Casimir bounds for a Heisenberg magnet in a field on a graph of five sites and eight bonds

Site i has spin sᵢ and spin vector Sᵢ (ħ = 1). Enclose the lowest eigenvalue E₀ of
  H = 2S₁·S₂ + 2S₁·S₃ + S₂·S₃ + S₂·S₄ + S₂·S₅ + S₃·S₄ + S₃·S₅ + 2S₄·S₅ − 5Σᵢ Sᵢᶻ, with all spins 3/2

Giving each term its own lowest eigenvalue, E₀ ≥ −315/4. Larger blocks can do better, and the addition of angular momenta solves some of them.

If the spins of two groups of sites add up to p ≥ q, the scalar product of their spin vectors is at least −q(p + 1). Two groups of sites whose spins add up to p and q have, at total spin S, a scalar product of at least [S(S+1) − p(p+1) − q(q+1)]/2. When a block's field μ equals one of its allowed values of S, S(S+1)/2 − μS is least there. Allowing single bonds to take shares of the field, write H as the sum of the left sides in
  (3/2)[S₁·S₂ − (S₁ + S₂)ᶻ] ≥ (3/2)[(2 − 2·(15/4))/2 − 1] = −45/8
  (1/2)[S₁·S₂ − 2(S₁ + S₂)ᶻ] ≥ (1/2)[(6 − 2·(15/4))/2 − 4] = −19/8
  (3/2)[S₁·S₃ − (S₁ + S₃)ᶻ] ≥ −45/8
  (1/2)[S₁·S₃ − 2(S₁ + S₃)ᶻ] ≥ −19/8
  (1/2)S₂·S₃ ≥ −(1/2)·(3/2)·(5/2) = −15/8
  (1/2)[S₂·S₃ − (S₂ + S₃)ᶻ] ≥ (1/2)[(2 − 2·(15/4))/2 − 1] = −15/8
  S₂·S₄ − (S₂ + S₄)ᶻ ≥ (2 − 2·(15/4))/2 − 1 = −15/4
  S₂·S₅ − (S₂ + S₅)ᶻ ≥ −15/4
  S₃·S₄ − (S₃ + S₄)ᶻ ≥ −15/4
  S₃·S₅ − (S₃ + S₅)ᶻ ≥ −15/4
  S₄·S₅ − (S₄ + S₅)ᶻ ≥ −15/4
  S₄·S₅ − 2(S₄ + S₅)ᶻ ≥ (6 − 2·(15/4))/2 − 4 = −19/4
The shared terms add up: 3/2 + 1/2 = 2 for S₁·S₂, S₁·S₃; −3/2 − (1/2)·2 − 3/2 − (1/2)·2 = −5 for S₁ᶻ; −3/2 − (1/2)·2 − 1/2 − 1 − 1 = −5 for S₂ᶻ, S₃ᶻ; 1/2 + 1/2 = 1 for S₂·S₃; −1 − 1 − 1 − 1·2 = −5 for S₄ᶻ, S₅ᶻ; 1 + 1 = 2 for S₄·S₅. So E₀ ≥ −173/4 = −43.25.

Allowing stars (a site with some of its neighbours), write H as the sum of the left sides in
  (35/24)[S₁·S₂ − 2(S₁ + S₂)ᶻ] ≥ (35/24)[(6 − 2·(15/4))/2 − 4] = −665/96
  (5/4)[S₁·S₃ − (S₁ + S₃)ᶻ] ≥ (5/4)[(2 − 2·(15/4))/2 − 1] = −75/16
  (5/12)[S₁·S₃ − 2(S₁ + S₃)ᶻ] ≥ (5/12)[(6 − 2·(15/4))/2 − 4] = −95/48
  (1/8)[S₂·S₃ − 2(S₂ + S₃)ᶻ] ≥ (1/8)[(6 − 2·(15/4))/2 − 4] = −19/32
  (11/24)[S₂·S₄ − 2(S₂ + S₄)ᶻ] ≥ (11/24)[(6 − 2·(15/4))/2 − 4] = −209/96
  (11/24)[S₂·S₅ − 2(S₂ + S₅)ᶻ] ≥ −209/96
  (2/3)[S₃·S₄ − 2(S₃ + S₄)ᶻ] ≥ (2/3)[(6 − 2·(15/4))/2 − 4] = −19/6
  (2/3)[S₃·S₅ − 2(S₃ + S₅)ᶻ] ≥ −19/6
  (5/4)[S₄·S₅ − (S₄ + S₅)ᶻ] ≥ −75/16
  (3/4)[S₄·S₅ − 2(S₄ + S₅)ᶻ] ≥ (3/4)[(6 − 2·(15/4))/2 − 4] = −57/16
  (13/24)S₂·(S₁ + S₃ + S₄ + S₅) ≥ −(13/24)·(3/2)·7 = −91/16
  (1/3)S₃·(S₁ + S₂ + S₄ + S₅) ≥ −(1/3)·(3/2)·7 = −7/2
Here 35/24 + 13/24 = 2 for S₁·S₂; −(35/24)·2 − 5/4 − (5/12)·2 = −5 for S₁ᶻ; −(35/24)·2 − (1/8)·2 − (11/24)·2 − (11/24)·2 = −5 for S₂ᶻ; 5/4 + 5/12 + 1/3 = 2 for S₁·S₃; −5/4 − (5/12)·2 − (1/8)·2 − (2/3)·2 − (2/3)·2 = −5 for S₃ᶻ; 1/8 + 13/24 + 1/3 = 1 for S₂·S₃; 11/24 + 13/24 = 1 for S₂·S₄, S₂·S₅; −(11/24)·2 − (2/3)·2 − 5/4 − (3/4)·2 = −5 for S₄ᶻ, S₅ᶻ; 2/3 + 1/3 = 1 for S₃·S₄, S₃·S₅; 5/4 + 3/4 = 2 for S₄·S₅. So E₀ ≥ −677/16 = −42.3125.

Over all pairs of a group with total spin S, Σ Sᵢ·Sⱼ = [S(S+1) − Σ sᵢ(sᵢ+1)]/2. Allowing fully connected groups, write H as the sum of the left sides in
  (6/5)[S₁·S₂ − 2(S₁ + S₂)ᶻ] ≥ (6/5)[(6 − 2·(15/4))/2 − 4] = −57/10
  (6/5)[S₁·S₃ − 2(S₁ + S₃)ᶻ] ≥ −57/10
  (1/5)[S₄·S₅ − 3(S₄ + S₅)ᶻ] ≥ (1/5)[(12 − 2·(15/4))/2 − 9] = −27/20
  (2/3)[S₁·S₂ + S₁·S₃ + S₂·S₃] ≥ (2/3)(3/4 − 3·(15/4))/2 = −7/2
  (2/15)[S₁·S₂ + S₁·S₃ + S₂·S₃ − (3/2)(S₁ + S₂ + S₃)ᶻ] ≥ (2/15)[(15/4 − 3·(15/4))/2 − 9/4] = −4/5
  (1/5)[S₂·S₃ + S₂·S₄ + S₂·S₅ + S₃·S₄ + S₃·S₅ + S₄·S₅ − 2(S₂ + S₃ + S₄ + S₅)ᶻ] ≥ (1/5)[(6 − 4·(15/4))/2 − 4] = −17/10
  (4/5)[S₂·S₄ + S₂·S₅ + S₄·S₅ − (5/2)(S₂ + S₄ + S₅)ᶻ] ≥ (4/5)[(35/4 − 3·(15/4))/2 − 25/4] = −6
  (4/5)[S₃·S₄ + S₃·S₅ + S₄·S₅ − (5/2)(S₃ + S₄ + S₅)ᶻ] ≥ −6
Here 6/5 + 2/3 + 2/15 = 2 for S₁·S₂, S₁·S₃; −(6/5)·2 − (6/5)·2 − (2/15)·(3/2) = −5 for S₁ᶻ; −(6/5)·2 − (2/15)·(3/2) − (1/5)·2 − (4/5)·(5/2) = −5 for S₂ᶻ, S₃ᶻ; 1/5 + 1/5 + 4/5 + 4/5 = 2 for S₄·S₅; −(1/5)·3 − (1/5)·2 − (4/5)·(5/2) − (4/5)·(5/2) = −5 for S₄ᶻ, S₅ᶻ; 2/3 + 2/15 + 1/5 = 1 for S₂·S₃; 1/5 + 4/5 = 1 for S₂·S₄, S₂·S₅, S₃·S₄, S₃·S₅. So E₀ ≥ −123/4 = −30.75. Allowing bipartite blocks (two groups with every bond between them) gains nothing.

For an upper bound, take the state with
  S₁ + S₄ (spin 3) and S₂ + S₃ (spin 3) coupled to spin 2 up, with scalar product −9 and ⟨S₁ᶻ⟩ = ⟨S₂ᶻ⟩ = ⟨S₃ᶻ⟩ = ⟨S₄ᶻ⟩ = 1/2
  S₅ᶻ = 3/2
In a group of sites at its largest spin p, Sᵢ acts as sᵢ/p times the group's spin, and an inner bond gives sᵢsⱼ. The moments follow from a rule: if spins p and q are coupled to total spin S with Sᶻ = S, the first has the mean z component [S(S+1) + p(p+1) − q(q+1)]/(2S + 2). A bond between separate factors of the state gives ⟨Sᵢᶻ⟩⟨Sⱼᶻ⟩. This gives ⟨H⟩ = 2·(−9/4) + 2·(−9/4) + 9/4 − 9/4 + (1/2)·(3/2) − 9/4 + (1/2)·(3/2) + 2·(1/2)·(3/2) − 5·(7/2) = −103/4 = −25.75.

Hence −30.75 ≤ E₀ ≤ −25.75, a gap of 19% of the trial energy's depth below the spectrum's mean (at 0). Numerically (uncertified) E₀ ≈ −26.4080, so the lower bound has 87% of the slack.